The order of 4 forms of HOS⁺, by two-sided energy bounds

A. HOS⁺ lies in the yz plane, with z pointing from O to S and H on the +y side. It has O–H = 1.00 Å, O–S = 1.55 Å and ∠HOS = 116°. Its state is the lowest ¹A′ in Cs, from 6a′² 7a′² 8a′² 9a′² 2a″² 10a′².
B. HOS⁺ lies in the yz plane, with z pointing from O to S and H on the +y side. It has O–H = 0.99 Å, O–S = 1.55 Å and ∠HOS = 124°. Its state is the lowest ³A″ in Cs, from 6a′² 7a′² 8a′² 9a′² 2a″² 10a′¹ 3a″¹.
C. HSO⁺ lies in the yz plane, with z pointing from S to O and H on the +y side. It has S–H = 1.40 Å, S–O = 1.46 Å and ∠HSO = 104°. Its state is the lowest ¹A′ in Cs, from 6a′² 7a′² 8a′² 9a′² 2a″² 10a′².
D. HSO⁺ lies in the yz plane, with z pointing from S to O and H on the +y side. It has S–H = 1.40 Å, S–O = 1.56 Å and ∠HSO = 95°. Its state is the lowest ³A″ in Cs, from 6a′² 7a′² 8a′² 2a″² 9a′² 10a′¹ 3a″¹.

At each geometry Ĥ is the Coulomb Hamiltonian of 12 electrons (12 more are frozen) in 9 orbitals: the highest occupied orbitals of restricted Hartree–Fock in cc-pVTZ, and the virtual combinations that complete the STO-3G space by largest overlap. Its rounded integrals define a finite-basis problem, not the continuum one. Bound the energy differences, in mEh, from k Lanczos steps on each Hartree–Fock (HF) determinant. Bounds are rounded outwards. Widths are taken from the printed bounds; other table entries, intermediate steps and diagnostics use unrounded values.

As exceptions, Ritz differences, bounds on differences and percentages based on them come from bounds that are already rounded. The percentage after “at least” is rounded down.

Count each spectrum from its own HF energy (−472.608 Eh for A), so that the first Lanczos element is a₁ = 0. Later diagonal elements are a_k, and off-diagonal ones b_k. β is the second level rounded down, proved by an untimed Cholesky factorization of the whole matrix with its lowest state lifted. Percentages are the largest uncertified weights of excitations.
form | HF energy | states | second level | β | largest part of b₁² | b₁ | a₂ | b₂
A | 0 | 1316 | 92% 10a′² → 3a″² | 35 | 12% 9a′ 2a″ → 3a″ 11a′ | 385.43 | 1986.38 | 933.49
B | −49.84732 | 1722 | 72% 9a′ → 10a′ | 167 | 8.3% 8a′² → 12a′² | 323.95 | 2076.50 | 796.21
C | 4.1222 | 1316 | 79% 10a′² → 3a″² | 185 | 16% 2a″² → 3a″² | 407.23 | 1750.79 | 857.65
D | 6.36542 | 1722 | 47% 9a′ → 10a′ | 72 | 10% 8a′ 9a′ → 11a′ 12a′ | 294.07 | 1624.20 | 694.18

The lowest Ritz value U is an upper bound, and Temple's U − σ²/(β − U) a lower one. Lehmann's, the best from the same moments, is the lowest level after adding the diagonal element that makes β an eigenvalue. Take k = 2. For B, U = 2076.50/2 − √(2076.50²/4 + 323.95²) ≈ −49.37, with the residual σ = 796.21×49.37/√(323.95² + 49.37²) = 119.96, so Temple gives −49.37 − 119.96²/216.37 ≈ −115.9. Lehmann's extra element is 167 + 796.21²/(2076.50 − 167 + 323.95²/167) = 416.8, which gives −107.7. For C, U = 1750.79/2 − √(1750.79²/4 + 407.23²) ≈ −90.09, with the residual σ = 857.65×90.09/√(407.23² + 90.09²) = 185.26, so Temple gives −90.09 − 185.26²/275.09 ≈ −214.9. Lehmann's extra element is 185 + 857.65²/(1750.79 − 185 + 407.23²/185) = 483.7, which gives −193.4.

To enclose the difference between C and B (uncertified, 1.313), start from that of the HF energies, add a bound on the first one's correlation energy, and subtract the opposite bound on the second's. The correlation energies shown use Lehmann's bound:
k | ms | correlation, B | correlation, C | Ritz difference (no bound) | Temple | Lehmann | width/difference
1 | 6 | [−628.5, 0] | [−896.4, 0] | 54.0 | [−842.5, 682.5] | [−842.5, 682.5] | 1200
2 | 11 | [−107.7, −49.3] | [−193.4, −90.0] | 13.3 | [−111.7, 79.9] | [−90.2, 71.7] | 120
3 | 18 | [−70.0, −54.7] | [−131.2, −104.2] | 4.47 | [−34.8, 26.0] | [−22.6, 19.8] | 32
4 | 23 | [−61.9, −56.4] | [−118.3, −108.2] | 2.17 | [−15.9, 11.4] | [−8.0, 7.7] | 12
6 | 34 | [−59.0, −57.6] | [−112.4, −110.5] | 1.07 | [−2.8, 4.6] | [−0.9, 2.5] | 2.6
8 | 47 | [−58.57, −58.25] | [−111.29, −111.01] | 1.21 | [0.68, 2.45] | [0.92, 1.53] | 0.46
10 | 59 | [−58.467, −58.397] | [−111.108, −111.075] | 1.29 | [1.233, 1.488] | [1.258, 1.362] | 0.079
12 | 72 | [−58.438, −58.423] | [−111.089, −111.083] | 1.31 | [1.296, 1.345] | [1.303, 1.325] | 0.017
16 | 100 | [−58.431, −58.429] | [−111.087, −111.086] | 1.31 | [1.310, 1.316] | [1.311, 1.315] | 0.0030

Against the uncertified −58.43 and −111.09, the printed upper bounds at k = 4 are off by 2.03 and 2.89, which cancel to 0.86 in their difference. In the enclosure they add, along with Lehmann's 3.47 and 7.21, to 15.6 before its own rounding. The first row to prove that C lies above B is k = 8. Correlation within this space lowers the difference by at least 97%.

form | largest weights (uncertified) | correlation, k = 16 | above B | kJ/mol | CCSD(T), kJ/mol
A | 92% RHF and 1.5% 2a″² → 3a″² | [−90.995, −90.981] | [17.281, 17.298] | [45.37, 45.42] | 57.2
B | 96% ROHF | [−58.431, −58.429] | 0 | 0 | 0
C | 91% RHF and 3.9% 2a″² → 3a″² | [−111.087, −111.086] | [1.311, 1.315] | [3.44, 3.46] | 44.7
D | 90% ROHF and 1.5% 2a″ 9a′ → 10a′ 3a″ | [−66.695, −66.680] | [47.946, 47.964] | [125.88, 125.93] | 151.6

No other symmetry of the same spin in this space falls below these bounds. The last column, uncertified, correlates the valence electrons in all of cc-pVTZ. It puts C 1200% above the middle of its interval, an effect of the small space that the bounds do not cover.